Confining the equilibrium size of ¹A₁ in two electrons on charges 1/2, 1/3, 1/3 and 1/3 (regular tetrahedron)

Two electrons move in the continuum around fixed point charges: X(1), X(2), X(3) and X(4) form a regular tetrahedron of edge R. In atomic units Ĥ = h₁ + h₂ + 1/r₁₂ + C/R, with h = −∇²/2 − (1/2)/r_X(1) − (1/3)/r_X(2) − (1/3)/r_X(3) − (1/3)/r_X(4). Here C/R is the centres' exact repulsion, so C is 3·(1/9)/1 + 3·(1/6)/1 ≈ 0.833. The point group is C3v, with X(1) at (0, 0, 0.54)R, X(2) at (0.58, 0, −0.27)R, X(3) at (−0.29, 0.50, −0.27)R and X(4) at (−0.29, −0.50, −0.27)R. E(R) is the lowest level in ¹A₁ (totally symmetric). Where is its minimum, with the shape held fixed?

Bounds are rounded outwards (lower ones down, upper ones up), C is rounded down in the bound for small R, and each chord's constant term comes from its rounded slope. Gaps and percentages come from the printed numbers, and the gaps are rounded up.

At each size, h is replaced by certified lower bounds on its levels, and 1/r₁₂ by the smaller (Q r₁₂ Q)⁻¹ on a set Q of orbital pairs. That is Bazley's lower bound on E, and it also gives a ρ below the next level. A normalized ψ of K correlated Gaussians gives the upper bound λ, with residual r = (Ĥ − λ)ψ. For a shift c that makes Ĥ + c positive, (Ĥ − E)(Ĥ − ρ)/(Ĥ + c) ≥ 0. This weighted form of Temple's inequality puts E within the gap μ(ρ + c)/(ρ − λ) of λ, for a certified μ ≥ ⟨r|(Ĥ + c)⁻¹|r⟩, rounded up far enough to cover the rounding of λ. An uncertified scan with a small basis locates the well and guides the choice of sizes. At R = 2.08, where ρ = −0.252 and c = 1.47:

K | λ | weighted gap
8 | −0.3886 | 0.00278·1.218/0.1366 ≤ 0.0248
16 | −0.38966 | 0.000525·1.218/0.13766 ≤ 0.00465
32 | −0.389846 | 6.77×10⁻⁵·1.218/0.137846 ≤ 0.000599
64 | −0.3898691 | 7.16×10⁻⁶·1.218/0.1378691 ≤ 0.0000633
128 | −0.38987154 | 8.72×10⁻⁷·1.218/0.13787154 ≤ 0.00000771

The well's lowest upper bound is U = −0.38987154, at R = 2.08. Other sizes, each with its own c, can do with fewer Gaussians where they lie well above that:

R | Bazley | ρ | K | λ | weighted gap | best lower bound L | seconds
0.6 | 0.1317 | 0.379 | 8 | 0.1495 | 0.00317·2.611/0.2295 ≤ 0.0361 | 0.1317 | 17
1.3 | −0.3505 | −0.161 | 16 | −0.33774 | 0.000482·1.588/0.17674 ≤ 0.00434 | −0.34208 | 19
1.85 | −0.3970 | −0.240 | 64 | −0.3872594 | 6.80×10⁻⁶·1.3/0.1472594 ≤ 0.0000601 | −0.3873195 | 29
2.02 | −0.3989 | −0.250 | 128 | −0.38972777 | 9.22×10⁻⁷·1.228/0.13972777 ≤ 0.00000811 | −0.38973588 | 67
2.06 | −0.3989 | −0.251 | 128 | −0.38985924 | 9.98×10⁻⁷·1.215/0.13885924 ≤ 0.00000874 | −0.38986798 | 65
2.08 | −0.3988 | −0.252 | 128 | −0.38987154 | 8.72×10⁻⁷·1.218/0.13787154 ≤ 0.00000771 | −0.38987925 | 72
2.095 | −0.3986 | −0.253 | 128 | −0.38985855 | 1.07×10⁻⁶·1.2/0.13685855 ≤ 0.00000939 | −0.38986794 | 64
2.135 | −0.3982 | −0.254 | 128 | −0.38973671 | 1.00×10⁻⁶·1.186/0.13573671 ≤ 0.00000874 | −0.38974545 | 57
2.32 | −0.3953 | −0.259 | 64 | −0.3877832 | 7.64×10⁻⁶·1.132/0.1287832 ≤ 0.0000672 | −0.3878504 | 25
3.3 | −0.3645 | −0.260 | 32 | −0.360290 | 8.11×10⁻⁵·0.788/0.100290 ≤ 0.000638 | −0.360928 | 16
7 | −0.2670 | −0.216 | 8 | −0.2647 | 0.00275·0.645/0.0487 ≤ 0.0365 | −0.2670 | 16
15 | −0.2090 | −0.192 | 8 | −0.2076 | 0.00145·0.693/0.0156 ≤ 0.0645 | −0.2090 | 28

Scaling lengths by R turns R²Ĥ into a kinetic energy plus R times a fixed potential, so R²E is concave and lies above its chords. Between sizes a and b, R²(E − U) is therefore at least its own chord less |U|(R − a)(b − R). Give each size with L > U the reach w = R√((L − U)/|U|), rounded down. By Cauchy–Schwarz, E stays above U between two sizes whose reaches add up to more than the step between them:

R | L − U | w | w + next w, against the step
0.6 | 0.52157154 | 0.693 | 1.148 > 0.7
1.3 | 0.04779154 | 0.455 | 0.604 > 0.55
1.85 | 0.00255204 | 0.149 | 0.1866 > 0.17
2.02 | 0.00013566 | 0.0376 | 0.04382 > 0.04
2.06 | 0.00000356 | 0.00622 | —
2.08 | −0.00000771 | no reach | —
2.095 | 0.00000360 | 0.00636 | 0.04466 > 0.04
2.135 | 0.00012609 | 0.0383 | 0.2053 > 0.185
2.32 | 0.00202114 | 0.167 | 1.066 > 0.98
3.3 | 0.02894354 | 0.899 | 4.819 > 3.7
7 | 0.12287154 | 3.92 | 14.12 > 8
15 | 0.18087154 | 10.2 | —

For small R, uniting the centres and dropping the electrons' repulsion (1s², charge 3/2) gives E ≥ −2.25 + 0.8333/R, which is at least −0.17 up to R = 0.4. Its reach there is 0.3, and 0.993 > 0.2 joins it to R = 0.6. For large R, the lowest level of h is above −0.1923 at R = 15 and never falls on stretching (Lieb and Simon), so from there on E ≥ −0.3846 > U. Over all R, then, E is lowest between R = 2.06 and 2.095 (±0.84%). The chords there, rounded down to R²E ≥ 1.67552846 − 1.61649137R and 1.69205443 − 1.62443655R, keep E above −0.3898837 and −0.3898803, so that minimum is in [−0.3898837, −0.38987154]. The minimum is between 0.20931598 and 0.2093282 below separated centres with one 1s electron on a charge 1/2 and one 1s electron on a charge 1/3 (−1/8 − 1/18 = −13/72), a depth known to ±0.0029%. Other ways of breaking up, or of changing shape, may lie lower. Bazley's bounds alone first exceed U at R = 1.3 and 3.3, going outwards.